Torsional levels of ethylarsine

Let φ be the C–C–As–(lone pair) dihedral angle of ethylarsine (SMILES CC[AsH2]). In cm⁻¹, on 2π-periodic functions,

H = −F d²/dφ² + V, F = 4.54, V = 396 + 66 cos φ − 35 cos 2φ + 299 cos 3φ − cos 4φ − 5 cos 5φ.

V was fitted to MP2/def2-TZVP energies along a relaxed scan (rms error 2 cm⁻¹), and F to the inverse reduced moment of inertia; the rounded numbers define H. Let E₀ < E₁ < … be the levels whose states are even in φ. Bound the ground level E₀ and the spacings above it, and find what they prove about the shape of ethylarsine. All claims are about this model, not about experiment.

Bounds, including derived ones, the tabulated min U and any figure marked "at least", are rounded outwards (lower ones down, upper ones up). Percentages come from the printed numbers.

Between 0° and 180°, V peaks at 0° (720.0) and 117° (685.8). The well at 60° has V = 145.41 and V″ = 2645.0, so its harmonic quantum is √(2·4.54·2645.0) = 154.97 and its harmonic ground level 222.90. The well at 180° has V = 0.00 and V″ = 2788.0, so its harmonic quantum is √(2·4.54·2788.0) = 159.11 and its harmonic ground level 79.56.

For any S(φ), Barta's inequality with exp S gives E₀ ≥ min U, where U = V − 4.54(S″ + S′²). A cosine series S makes U a polynomial in cos φ, whose minimum is checked by Sturm's theorem.

S = −5.5 cos φ gives U ≈ 327.3 + 41.0 cos φ + 33.7 cos 2φ + 299.0 cos 3φ − 1.0 cos 4φ − 5.0 cos 5φ, with the minima 27.5 at 62° and 25.0 at 180°.

S = −7.14 cos φ + 2.454 cos 2φ gives a U with the minima 76.829 at 67° and 76.749 at 170°.

S = −6.99931 cos φ + 3.092324 cos 2φ + 0.26197 cos 3φ gives a U with the minima 77.22955 at 69°, 77.22935 at 163° and 77.22938 at 180°.

cosines in S | best min U found | distance to the upper bound 77.233995, relative to the zero-point energy 77.2 | time
1 | 24.9 | 68% | 70 ms
2 | 76.74 | 0.64% | 100 ms
3 | 77.2293 | 0.0061% | 200 ms
4 | 77.23381 | 0.00024% | 300 ms

Excited levels need another argument. Keep cos mφ for m ≤ M. Within the omitted waves H ≥ 4.54m², and only the first 5 of them couple back, so a finite matrix bounds every level from below. That floor passes E₁ only from m ≈ √(220.1/4.54) = 7.0. The upper ends are Ritz values, and the results after this table use M = 24. Rows that would repeat the one above are left out.

M | E₀ | E₁ | time
4 | [−3, 117] | [76, 252] | 6 ms
8 | [74.7, 79.2] | [212.3, 222.2] | 8 ms
12 | [77.221, 77.260] | [220.060, 220.076] | 10 ms
16 | [77.23396, 77.23409] | [220.066162, 220.066256] | 20 ms
20 | [77.233994, 77.233995] | [220.066187, 220.066188] | 20 ms

In this table Barta's bound with 4 cosines is passed at M = 16. The lowest harmonic level, 79.56, is too high by at least 2.3.

With E₁ in [220.066187, 220.066188], the spacing E₁ − E₀ is 142.83 to 142.84. The same truncation works in the other sector, where the bounds are subtracted before rounding. Among sin mφ, the lowest level is 142.83 to 142.84 above E₀. E₀ is about 608.6 below the lowest peak, at 117°.

Which levels belong to the well at 60°? A Ritz vector's residual, over the certified distance to the neighbouring levels, bounds the error in any probability (Davis–Kahan), here by 3×10⁻⁶. The weights from 0° to 117°, with its symmetric images, are:

level | energy | weight
E₀ | [77.233994, 77.233995] | ≤ 0.001
E₁ | [220.066187, 220.066188] | ≥ 0.999

So E₁ is the first of these levels to lie mostly in that range, and it is below the well's rim, 685.8. That conformer of ethylarsine is 142.83 to 142.84 cm⁻¹ above the ground level. Against the well at 180°, the minima alone would say 145.41, and the harmonic levels 143.34.

Gaps and ratios use the printed bounds unless stated. Intermediate decimals and uncertified values are each rounded from full precision, but the harmonic levels and the differences between wells use the printed ones.